A sum of squares for the Ising model in a tilted field on the complete bipartite graph of 2 + 3 sites

Each site has a spin ½ with Pauli matrices X, Y, Z, and a string is a product of these. Enclose the lowest eigenvalue E₀ of
  (a) H = −Z₁Z₃ − Z₁Z₄ − Z₁Z₅ − Z₂Z₃ − Z₂Z₄ − Z₂Z₅ − 4X₁ − 4X₂ − 2X₃ − 2X₄ − 2X₅ − Z₁ − Z₂ − Z₃ − Z₄ − Z₅
  (b) H = 2Z₁Z₃ + 2Z₁Z₄ + 2Z₁Z₅ + 2Z₂Z₃ + 2Z₂Z₄ + 2Z₂Z₅ − 5X₁ − 5X₂ − 2X₃ − 2X₄ − 2X₅ − Z₁ − Z₂ − Z₃ − Z₄ − Z₅

Bounds are rounded outwards (lower ones down, upper ones up). Unless stated otherwise, percentages come from the rounded numbers as printed.

(a) Giving each term its own lowest eigenvalue, E₀ ≥ −25. The aim is to write the energy as a constant plus squares A†A, whose means cannot be negative. H is unchanged by the site permutations (3 4 5), (1 2) and (3 4). Average the ground state over the group that these generate, and write ≃ between operators that then have equal means. Then H ≃ −6Z₁Z₃ − 8X₁ − 6X₃ − 2Z₁ − 3Z₃. In A†A, two strings with real coefficients leave a cross term only if they commute, and a relative factor i reverses that. Take
  A₁ = 3 − 4X₂ − 2iY₂ − iZ₂Y₅
    A₁†A₁ = 30 − 24X₂ − 16Z₂ + 8Y₂Y₅ ≃ 30 − 24X₁ − 16Z₁ + 8Y₁Y₃
  A₂ = 3 − 2Z₂Z₄ − 2X₄ − Z₄ + iY₂Z₄
    A₂†A₂ = 19 − 12Z₂Z₄ − 12X₄ − 6Z₄ + 4Z₂ − 4X₂ − 4Y₂Y₄ ≃ 19 − 12Z₁Z₃ − 12X₃ − 6Z₃ + 4Z₁ − 4X₁ − 4Y₁Y₃
Let W = A₁†A₁ + 2A₂†A₂, and compare it with the energy term by term:
operator | coefficient in W | in 4H
Z₁Z₃ | 2·(−12) = −24 | −24
X₁ | −24 + 2·(−4) = −32 | −32
X₃ | 2·(−12) = −24 | −24
Z₁ | −16 + 2·4 = −8 | −8
Z₃ | 2·(−6) = −12 | −12
Y₁Y₃ | 8 + 2·(−4) = 0 | 0
1 | 30 + 2·19 = 68 | 0
So 4H ≃ W − 68. As ⟨W⟩ ≥ 0, E₀ ≥ −17.

For an upper bound, take these blocks side by side (unnormalized, with Z = 1 on ↑):
  5|↑↑⟩ + 2|↑↓⟩ + 2|↓↑⟩ + |↓↓⟩ on sites 1 and 3, with ⟨X₁⟩ = ⟨Z₁⟩ = ⟨X₃⟩ = ⟨Z₃⟩ = 12/17, ⟨Z₁Z₃⟩ = 9/17
  6|↑↑⟩ + 2|↑↓⟩ + 3|↓↑⟩ + |↓↓⟩ on sites 2 and 4, with ⟨X₂⟩ = ⟨Z₄⟩ = 4/5, ⟨Z₂⟩ = ⟨X₄⟩ = 3/5, ⟨Z₂Z₄⟩ = 12/25
  3|↑⟩ + |↓⟩ on site 5, with ⟨X₅⟩ = 3/5, ⟨Z₅⟩ = 4/5
A term's mean is the product of its parts' means in the blocks. This gives ⟨H⟩ = −9/17 − (12/17)·(4/5) − (12/17)·(4/5) − (3/5)·(12/17) − 12/25 − (3/5)·(4/5) − 4·(12/17) − 4·(4/5) − 2·(12/17) − 2·(3/5) − 2·(3/5) − 12/17 − 3/5 − 12/17 − 4/5 − 4/5 = −7008/425 ≤ −16.4894.

Hence −17 ≤ E₀ ≤ −16.4894, a gap of 3.1% of the trial energy's depth below the spectrum's mean (at 0). Numerically (uncertified) E₀ ≈ −16.6511, so the lower bound has 68% of the slack. Of the unrounded lower bound's slack in the ground state, in shares rounded to add up, the squares in turn hold 63%, 37%.

(b) Term by term, E₀ ≥ −33. Average as before. Then H ≃ 12Z₁Z₃ − 10X₁ − 6X₃ − 2Z₁ − 3Z₃. Take
  A₁ = 4 + Z₁Z₄ − 4X₁ + 2iY₁Z₃ + iZ₁Y₅
    A₁†A₁ = 38 + 8Z₁Z₄ − 32X₁ + 4X₁Z₃Z₄ + 16Z₁Z₃ − 8Y₁Y₅ ≃ 38 + 24Z₁Z₃ − 32X₁ + 4X₁Z₃Z₄ − 8Y₁Y₃
  A₂ = 6 + 4Z₁Z₄ − 4X₄ − 2Z₄ − 2iY₁Z₄ − iY₁Z₅
    A₂†A₂ = 77 + 48Z₁Z₄ − 48X₄ − 24Z₄ − 16Z₁ − 16X₁ − 8X₁Z₄Z₅ + 16Y₁Y₄ + 4Z₄Z₅ ≃ 77 + 48Z₁Z₃ − 48X₃ − 24Z₃ − 16Z₁ − 16X₁ − 8X₁Z₃Z₄ + 16Y₁Y₃ + 4Z₃Z₄
Let W = 2A₁†A₁ + A₂†A₂:
operator | in W | in 8H
Z₁Z₃ | 2·24 + 48 = 96 | 96
X₁ | 2·(−32) − 16 = −80 | −80
X₃ | −48 | −48
Z₁ | −16 | −16
Z₃ | −24 | −24
X₁Z₃Z₄ | 2·4 − 8 = 0 | 0
Y₁Y₃ | 2·(−8) + 16 = 0 | 0
Z₃Z₄ | 4 | 0
1 | 2·38 + 77 = 153 | 0
So 8H ≃ W − 153 − 4Z₃Z₄. As ⟨W⟩ ≥ 0 and no string's mean exceeds 1 in size, E₀ ≥ (−153 − 4)/8 = −157/8 = −19.625.

For an upper bound, take these blocks side by side:
  |↑⟩ + 2|↓⟩ on site 1, with ⟨X₁⟩ = 4/5, ⟨Z₁⟩ = −3/5
  |↑⟩ + 2|↓⟩ on site 2, with ⟨X₂⟩ = 4/5, ⟨Z₂⟩ = −3/5
  4|↑⟩ + |↓⟩ on site 3, with ⟨X₃⟩ = 8/17, ⟨Z₃⟩ = 15/17
  4|↑⟩ + |↓⟩ on site 4, with ⟨X₄⟩ = 8/17, ⟨Z₄⟩ = 15/17
  4|↑⟩ + |↓⟩ on site 5, with ⟨X₅⟩ = 8/17, ⟨Z₅⟩ = 15/17
This gives ⟨H⟩ = 2·(−3/5)·(15/17) + 2·(−3/5)·(15/17) + 2·(−3/5)·(15/17) + 2·(−3/5)·(15/17) + 2·(−3/5)·(15/17) + 2·(−3/5)·(15/17) − 5·(4/5) − 5·(4/5) − 2·(8/17) − 2·(8/17) − 2·(8/17) + 3/5 + 3/5 − 15/17 − 15/17 − 15/17 = −1583/85 ≤ −18.6235.

Hence −19.625 ≤ E₀ ≤ −18.6235, a gap of 5.4% of the trial energy's depth below the spectrum's mean (at 0). Numerically E₀ ≈ −19.0031, so the lower bound has 62% of the slack. The squares hold 31%, 38%, and the leftover terms 31%.